The transverse-field Ising model on a ring of 5 with one edge capped, at Γ = 1.5

With Pauli matrices on 6 sites, H = C − Γ Σ Xᵢ and C = Σ J ZᵢZⱼ over 7 bonds:
J = 1 on 1–2, 1–5, 1–6, 2–3, 2–6, 3–4, 4–5
Bound the lowest energy E₀.

Bounds are rounded outwards (lower ones down, upper ones up), and the values g(b) are rounded down before they are summed. Errors come from the printed bounds.

C is least, −5, in 2 configurations, such as {1,2,4} down, which frustrates 1–2. So −5 − 6×1.5 = −14 ≤ E₀ ≤ −9, the energy with every X = 1. Give each site half of its bonds' energy, of size at most ½Σ|J|. Xᵢ anticommutes with that, so E₀ ≥ −4×√(1.5² + 1²) − 2×√(1.5² + 1.5²) ≥ −11.454.

No off-diagonal element is positive, so E₀ ≥ min Hψ/ψ over configurations, for any ψ > 0 (Barta). Take ψ = r^(C/2) with r = 0.753. If flipping site i raises C by 2bᵢ, then Hψ/ψ = Σ g(bᵢ) with g(b) = −b/2 − 1.5×0.753ᵇ, which is at least −2.141 at b = 3, −1.851 at 2, −1.63 at 1, −1.5 at 0, −1.493 at −1, −1.646 at −2, −2.014 at −3. The worst configuration at each value of C:
C | configurations | down spins of the worst | Hψ/ψ
−5 | 2 | {1,2,4} | 4g(2) + 2g(1) ≥ −10.664
−3 | 16 | {1,4} | g(3) + 2g(2) + 2g(0) + g(−1) ≥ −10.336
−1 | 14 | {3,5} | 3g(2) + 2g(−1) + g(−2) ≥ −10.185
1 | 16 | {1} | g(3) + 2g(0) + g(−1) + 2g(−2) ≥ −9.926
3 | 14 | {4} | g(2) + 2g(0) + g(−2) + 2g(−3) ≥ −10.525
7 | 2 | {} | 4g(−2) + 2g(−3) ≥ −10.612
So Barta's bound is E₀ ≥ −10.664.

The eigenvector certifies −10.02715 ≤ E₀ ≤ −10.02714. It has mean X ≈ 0.90, and weight ≈ 0.14 on the 2 minima of C. Optimized Barta and Rayleigh bounds, with sizes counted after symmetry, and errors from that upper end relative to the 1.02714 that it gains below −9:
  log ψ ∝ C (1 parameter): −10.652 (61%) and −10.008 (1.9%)
  a weight per bond (4 parameters): −10.401 (36%) and −10.013 (1.4%)
  + ZᵢZⱼ at distance 2 (8 parameters): −10.109 (8.0%) and −10.02632 (0.080%)
  + all ZᵢZⱼ (9 parameters): −10.072 (4.4%) and −10.02697 (0.017%)
  + any function of each bᵢ (10 parameters): −10.043 (1.5%) and −10.02710 (<0.01%)
Minimizing ⟨H⟩ subject only to ⟨O†O⟩ ≥ 0 needs no enumeration. It gives −10.090 (6.1%; 31 moments) with O spanned by 1 and single Paulis, −10.090 (6.1%; 52 moments) with bond ZZ too and −10.02771 (0.055%; 222 moments, 0.1 s) with all bond strings.

The two simple lower bounds at other fields, each retuned, with wC shared out among the sites and the rest bounded by C's minimum:
Γ | w | anticommutation ≥ | r | Barta ≥ | E₀ ≤
0.25 | 0.2 | −6.07 | 0.43 | −5.40 | −5.12
1 | 0.85 | −9.25 | 0.677 | −8.19 | −7.45
3 | 1 | −19.36 | 0.856 | −18.95 | −18.54
10 | 1 | −60.43 | 0.9521 | −60.31 | −60.17